Moment bounds for a linear trimer of e_g ions with four electrons

The cluster has six orbitals and four electrons, with model parameters in eV:
- ions A and C: orbitals z² and x²−y² at ε = 0; U = 5, J = 0.8
- ion B: orbitals z² and x²−y² at ε = −1; U = 5, J = 0.8
Each atom has Σ εᵢnᵢ + U Σ nᵢ↑nᵢ↓, plus Kanamori's (U − 5J/2)nᵢnⱼ − 2J Sᵢ·Sⱼ + J(c†ᵢ↑c†ᵢ↓cⱼ↓cⱼ↑ + h.c.) for each pair of its orbitals. The hopping −t Σσ (c†ᵢσ cⱼσ + h.c.) has t = 0.4 for A(z²)–B(z²) and B(z²)–C(z²); t = 0.2 for A(x²−y²)–B(x²−y²) and B(x²−y²)–C(x²−y²).

E(S) is this finite model's lowest energy with total spin S, measured from 0.6 eV, the rounded minimum without hopping. Do high-degree operators on single atoms or bilinears between atoms give the better lower bound?

Bounds are rounded outwards (lower ones down, upper ones up). Gaps and percentages come from the printed numbers, and those marked ≤ are rounded up.

Writing n(s) for n electrons with spin s, the interacting atoms have these lowest energies at and near their fillings:
- A and C: 0(0) at 0; 1(1/2) at 0; 2(0) at 4.2; 2(1) at 2.6
- B: 1(1/2) at −1; 2(0) at 2.2; 2(1) at 0.6; 3(1/2) at 8

Without hopping, a lowest state has 1(1/2) on A, 2(1) on B and 1(1/2) on C, at 0.6. With it, numerical eigenvectors give E(0) ≤ −0.2537, E(1) ≤ −0.2644 and E(2) ≤ −0.2549. For certified lower bounds we minimize ⟨H⟩ over symmetric moments that make ⟨X†Y⟩ positive semidefinite for X and Y in one list for the whole cluster, in a state annihilated by Σnᵢ − 4, by the total Sᶻ − S and S⁺, and by operators that lead to an impossible sector. The list always has 1, c, c† and the bilinears within each atom.

One route adds the bilinears between atoms, which gives the D, Q and G conditions. The other makes each interacting atom's density matrix positive, and adds the spin-½ parts of its cubic operators c†cc and quintic ones c†c†ccc, with adjoints, in which just one orbital, a hopping one, appears an odd number of times. For example, with A's orbitals numbered in order, the commutator of c₁↑ with that atom's energy is 5n₁↓c₁↑ + 2.6n₂↑c₁↑ + 3.4n₂↓c₁↑ − 0.8S⁻₂c₁↓ + 0.8c†₁↓c₂↓c₂↑. Spin dressing adds Sᶻc↑ + S⁻c↓, with an ion's spin and another atom's hopping electron.

constraints | moments for each S | seconds | E(0) ≥ | E(1) ≥ | E(2) ≥ | gap/|E(1)|
atomic density matrices | 57, 114, 114 | 0.3 | −1.698 | −1.215 | −0.3295 | 360%
those + cubic | 133, 266, 266 | 0.6 | −0.614 | −0.557 | −0.2575 | 111%
those + cubic + quintic | 305, 610, 610 | 2.3 | −0.520 | −0.472 | −0.2575 | 79%
DQG | 117, 274, 274 | 0.6 | −0.716 | −0.639 | −0.2550 | 142%
DQG + atomic density matrices | 123, 284, 284 | 0.6 | −0.455 | −0.366 | −0.2550 | 38%
both routes | 347, 732, 732 | 4.0 | −0.380 | −0.3092 | −0.2550 | 17%
both + spin dressing | 437, 930, 930 | 5.3 | −0.3262 | −0.2960 | −0.2550 | 12%

For the triplet, which hopping takes down to −0.264 eV, DQG leaves 1.8 times the gap that the atomic route does. The trial states put the quintet 9.5 meV above the triplet, and the table proves at least 9.4 meV. These are some uncertified optimal moments for S = 1, each rounded on its own, where a hop is Σσ (c†c + h.c.).

mean of | first row | with cubic | DQG | last row | trial state, symmetrized
electrons in A(z²) | 0.615 | 0.544 | 0.603 | 0.508 | 0.552
electrons in A(x²−y²) | 0.385 | 0.591 | 0.618 | 0.582 | 0.514
electrons in B(z²) | 1.000 | 0.826 | 0.766 | 0.877 | 0.894
electrons in B(x²−y²) | 1.000 | 0.903 | 0.793 | 0.942 | 0.974
spin squared on A | 0.750 | 0.907 | 0.987 | 0.843 | 0.810
spin squared on B | 1.978 | 1.628 | 1.387 | 1.737 | 1.814
hop A(z²)–B(z²) | 1.197 | 0.808 | 0.492 | 0.590 | 0.553
hop A(x²−y²)–B(x²−y²) | 0.687 | 0.590 | 0.330 | 0.294 | 0.146
spin product of A and B | −0.494 | −0.394 | −0.288 | −0.269 | −0.246

Scaling every hopping changes the comparison as follows.

S | factor | E(S) ≤ | with cubic | gap | DQG | gap
0 | 0.25 | −0.0160 | −0.0453 | 183% | −0.362 | 2163%
0 | 0.5 | −0.0637 | −0.181 | 184% | −0.451 | 608%
0 | 2 | −1.0643 | −1.694 | 59% | −1.528 | 44%
0 | 4 | −3.5790 | −4.289 | 20% | −3.869 | 8.1%
1 | 0.25 | −0.0177 | −0.0417 | 136% | −0.355 | 1906%
1 | 0.5 | −0.0695 | −0.1657 | 138% | −0.422 | 507%
1 | 2 | −0.9707 | −1.527 | 57% | −1.315 | 35%
1 | 4 | −3.1929 | −3.757 | 18% | −3.352 | 5.0%
2 | 0.25 | −0.019615 | −0.019616 | ≤0.01% | −0.019616 | ≤0.01%
2 | 0.5 | −0.074456 | −0.074457 | ≤0.01% | −0.074457 | ≤0.01%
2 | 2 | −0.73693 | −0.7791 | 5.7% | −0.73694 | ≤0.01%
2 | 4 | −1.99904 | −2.0845 | 4.3% | −1.99905 | ≤0.01%